Consistent marginals for the spin-3/2 Ising chain with a field along z

Each site n ∈ ℤ has a spin Sₙ of length 3/2 (ħ = 1), and

H = Σₙ [−SˣₙSˣₙ₊₁ − 2.25 Sᶻₙ].

Bound the ground-state energy per site, e, by requiring a cluster's density matrix to look translation invariant.

Gaps and percentages come from the printed, rounded numbers, unless stated otherwise.

On S₁S₂S₃, sharing each term equally among its copies gives

K = −(1/2) (Sˣ₁Sˣ₂ + Sˣ₂Sˣ₃) − (3/4) (Sᶻ₁ + Sᶻ₂ + Sᶻ₃),

whose translates add up to H. The sectors of K begin at −3.6670 for even parity of the number of steps down from all spins up and −3.514 for odd. So e ≥ −3.6670 (bounds are verified and rounded outwards). Averaged over translations, the true state has the same reduced density matrix (marginal) on S₁S₂ and S₂S₃, and minimizing ⟨K⟩ under that condition raises the bound to −3.6236. To see what matters, each row below requires one more operator to have the same mean on all its copies in the cluster. Each was picked for its gain and simplicity, from up to 13 tried at that step.

operator | copies' means in the previous optimal density matrix | e ≥ | part of the full gain so far | lost if only this row is dropped (from unrounded values)
(Sᶻₙ)³ | 2.81, 2.45, 2.81 | −3.6260 | 94% | under 0.1%
(Sᶻₙ)²(Sˣₙ₊₁)² | 2.026, 2.069 | −3.6258 | 95% | 0.1%
Sᶻₙ | 1.266, 1.263, 1.268 | −3.6248 | 97% | 4%
(Sˣₙ)² | 1.221, 1.203, 1.210 | −3.6237 | 99.8% | 3%

The multipliers of these conditions add terms that cancel between translates. Rounded, they give the certificate

K′ = −0.5 Sˣ₁Sˣ₂ − 0.5 Sˣ₂Sˣ₃ − 0.2 Sᶻ₁ − 1.75 Sᶻ₂ − 0.3 Sᶻ₃ − 0.05 (Sᶻ₁)³ + 0.05 (Sᶻ₂)³ + 0.1 (Sˣ₁)² − 0.15 (Sˣ₂)² + 0.05 (Sˣ₃)².

The multiplier of (Sᶻₙ)²(Sˣₙ₊₁)² rounds to zero. The sectors of K′ begin at −3.626203 for even parity and −3.542 for odd. So e ≥ −3.6263. The last row's −3.6237 uses the multipliers before rounding, and the full −3.6236 uses all the conditions, in separate certificates.

Matrix-product states of bond dimension χ give e ≤ −3.561 (χ = 2) and −3.566 (χ = 4 to 32). The best product state found has −3.5156, so the correlation energy is about 0.0504. The table's three lower bounds impose no condition, equal means for the terms of H, and equal marginals. The gap from the third to −3.566 is given relative to the correlation energy.

cluster | states | no condition | terms of H | marginals | gap | time
S₁S₂ | 16 | −3.706 | −3.706 | −3.706 | 278% | 0.03 s
S₁S₂S₃ | 64 | −3.6670 | −3.629 | −3.6236 | 114% | 0.06 s
S₁…S₄ | 256 | −3.648 | −3.601 | −3.598 | 63% | 1 s

Hence −3.598 ≤ e ≤ −3.566. The lower bound comes from the marginals on S₁…S₄, by a separate certificate that is not printed. On S₁…S₄, operators outside H close 9% of the gap left at −3.601.

uncertified mean | optimum on 3 spins | on 4 | trial state
SˣₙSˣₙ₊₁ | 0.771 | 0.750 | 0.686
Sᶻₙ | 1.268 | 1.265 | 1.280
(Sᶻₙ)³ | 2.709 | 2.698 | 2.736
(Sᶻₙ)²(Sˣₙ₊₁)² | 2.054 | 2.062 | 2.053
(Sˣₙ)² | 1.207 | 1.204 | 1.174

The optimum has entropy under 0.01 bits on S₁S₂S₃ but 0.72 on S₁S₂, a drop that no translation-invariant state can have. On S₁…S₄ the drop is 0.73 bits.

With coefficient g on O = Sᶻₙ, equal marginals within S₁S₂S₃ and freshly optimized trial states with χ ≤ 16 give:

g | e ≥ | e ≤ | product state | gap | ⟨O⟩ at the optimum | in the trial state
−0.5625 | −2.329247 | −2.329241 | −2.329102 | 4.3% | 0.282 | 0.282
−1.125 | −2.56967 | −2.56869 | −2.56641 | 43% | 0.577 | 0.571
−2.25 | −3.6236 | −3.566 | −3.5156 | 114% | 1.268 | 1.280
−3.375 | −5.182 | −5.158 | −5.062 | 25% | 1.445 | 1.462
−4.5 | −6.830 | −6.817 | −6.750 | 19% | 1.477 | 1.483